The saturation field of the spin-1 XXZ bond-alternating chain with single-ion anisotropy and biquadratic exchange

Each cell n ∈ ℤ has spins aₙ and bₙ of length 1 (ħ = 1), and

H = H₀ − h Sᶻ_total, with H₀ = Σₙ [aˣₙbˣₙ + aʸₙbʸₙ + 1.5 aᶻₙbᶻₙ − 0.25 (bˣₙaˣₙ₊₁ + bʸₙaʸₙ₊₁) − 0.375 bᶻₙaᶻₙ₊₁ − (aᶻₙ)² − (bᶻₙ)² − 0.5 (aₙ·bₙ)²].

Bracket h_sat, the least h at which the polarized state is a ground state.

Bounds and percentage ranges are rounded outwards (lower ends down, upper ends up). Excesses come from the printed numbers.

The polarized state has ⟨H₀⟩ = 1.5 × 1 − 0.375 × 1 − 2 × 1 − 0.5 × 1 = −1.375 per cell. A magnon (one spin lowered by a step) of momentum k costs an eigenvalue of h + T, where the Hermitian matrix T has

T_aa = −0.125, T_bb = −0.125, T_ab = 1 − 0.25 e^(−ik).

With u = cos k, det(h + T) = h² − 0.25h + 0.5u − 67/64. This is (h − 0.875)(h + 0.625) at k = 0 and (h − 1.375)(h + 1.125) at k = π. Over all k, the largest root in h occurs at k = π. Below it a magnon lowers the energy, so h_sat ≥ h₁ = 1.375, where det(h + T) = 0.5(u + 1).

N magnons that change H₀ by E prove h_sat ≥ −E/N. A site named twice is lowered twice. On Bloch sums of the magnon pairs a₁a₁, a₁b₁, b₁b₁ and b₁a₂ with momentum 0, H₀ changes by [[−2.75, 1.5, −0.5, −0.25], [1.5, 0.75, 1.5, 0], [−0.5, 1.5, −2.75, −0.25], [−0.25, 0, −0.25, −0.625]], with lowest level at most −4.1950, so h_sat ≥ 2.0975, above h₁. Each row below limits the span from the first magnon to the last, in sites ordered a₁, b₁, a₂, …, which cramps the larger N.

N | greatest span | states | momentum | mean span | h_sat ≥ | above h₁?
2 | 48 | 98 | 0 | 0.2 | 2.1099 | yes
3 | 24 | 648 | π | 2.1 | 1.9207 | yes
4 | 12 | 860 | 0 | 1.8 | 2.2285 | yes
5 | 8 | 756 | π | 4.2 | 2.0662 | yes
6 | 6 | 432 | 0 | 3.9 | 2.2403 | yes

The six magnons favour b₁b₁a₂a₂a₃a₃ (13%), b₁b₁b₂b₂a₃a₃ (13%) and a₁a₁b₂b₂a₃a₃ (9.6%), with the rest spread over other configurations. A matrix-product state of bond dimension 16 has ⟨H₀⟩ ≤ −5.94716 and ⟨Sᶻ⟩ ≥ −0.00001 per cell, which gives h_sat ≥ (−1.375 + 5.94716)/(2 + 0.00001) ≥ 2.2860.

From above, H is the sum of the translates of

K = aˣ₁bˣ₁ + aʸ₁bʸ₁ + (3/2) aᶻ₁bᶻ₁ − (1/4) (bˣ₁aˣ₂ + bʸ₁aʸ₂) − (3/8) bᶻ₁aᶻ₂ − (1/2) [(aᶻ₁)² + (aᶻ₂)² + (a₁·b₁)²] − (bᶻ₁)² − h[(1/2) (aᶻ₁ + aᶻ₂) + bᶻ₁],

whose polarized state lies below all its states with 1, 2, 3 and 4 magnons beyond h ≈ 2.765, 4.038, 2.296 and 1.906 respectively (no larger number needs more than the highest of these), so h_sat ≤ 4.038. Longer runs of sites, and added terms that cancel between translates, give these upper bounds:

best cluster tried of each length | equal shares | best terms added | excess over 2.2860 | time
a₁b₁a₂ | 4.038 | 2.305 | 0.83% | 0.07 s
a₁…b₂ | 2.301 | 2.301 | 0.66% | 0.1 s
a₁…a₃ | 3.154 | 2.2882 | 0.096% | 0.3 s
b₁…a₄ | 3.522 | 2.2881 | 0.092% | 1 s

So 2.2860 ≤ h_sat ≤ 2.2881, which exceeds h₁ by 66.2 to 66.5%. The lower bound comes from the matrix-product state, and the upper from the row b₁…a₄, by separate certificates that are not printed.

With coupling g on (aₙ·bₙ)², and 2, 3 and 4 magnons kept within spans of only 32, 16 and 10 sites, which can understate or hide their binding:

g | h₁ | reached at | from 2 to 4 magnons | best upper bound on b₁…a₄
−0.25 | 1.375 | k = π | 1.9040 (N = 4) | 1.9437
−0.75 | 1.375 | k = π | 2.5739 (N = 4) | 2.6436
−1 | 1.375 | k = π | 2.9289 (N = 4) | 3.0043
−1.5 | 1.375 | k = π | 3.6527 (N = 4) | 3.7342
−2 | 1.375 | k = π | 4.3859 (N = 4) | 4.4705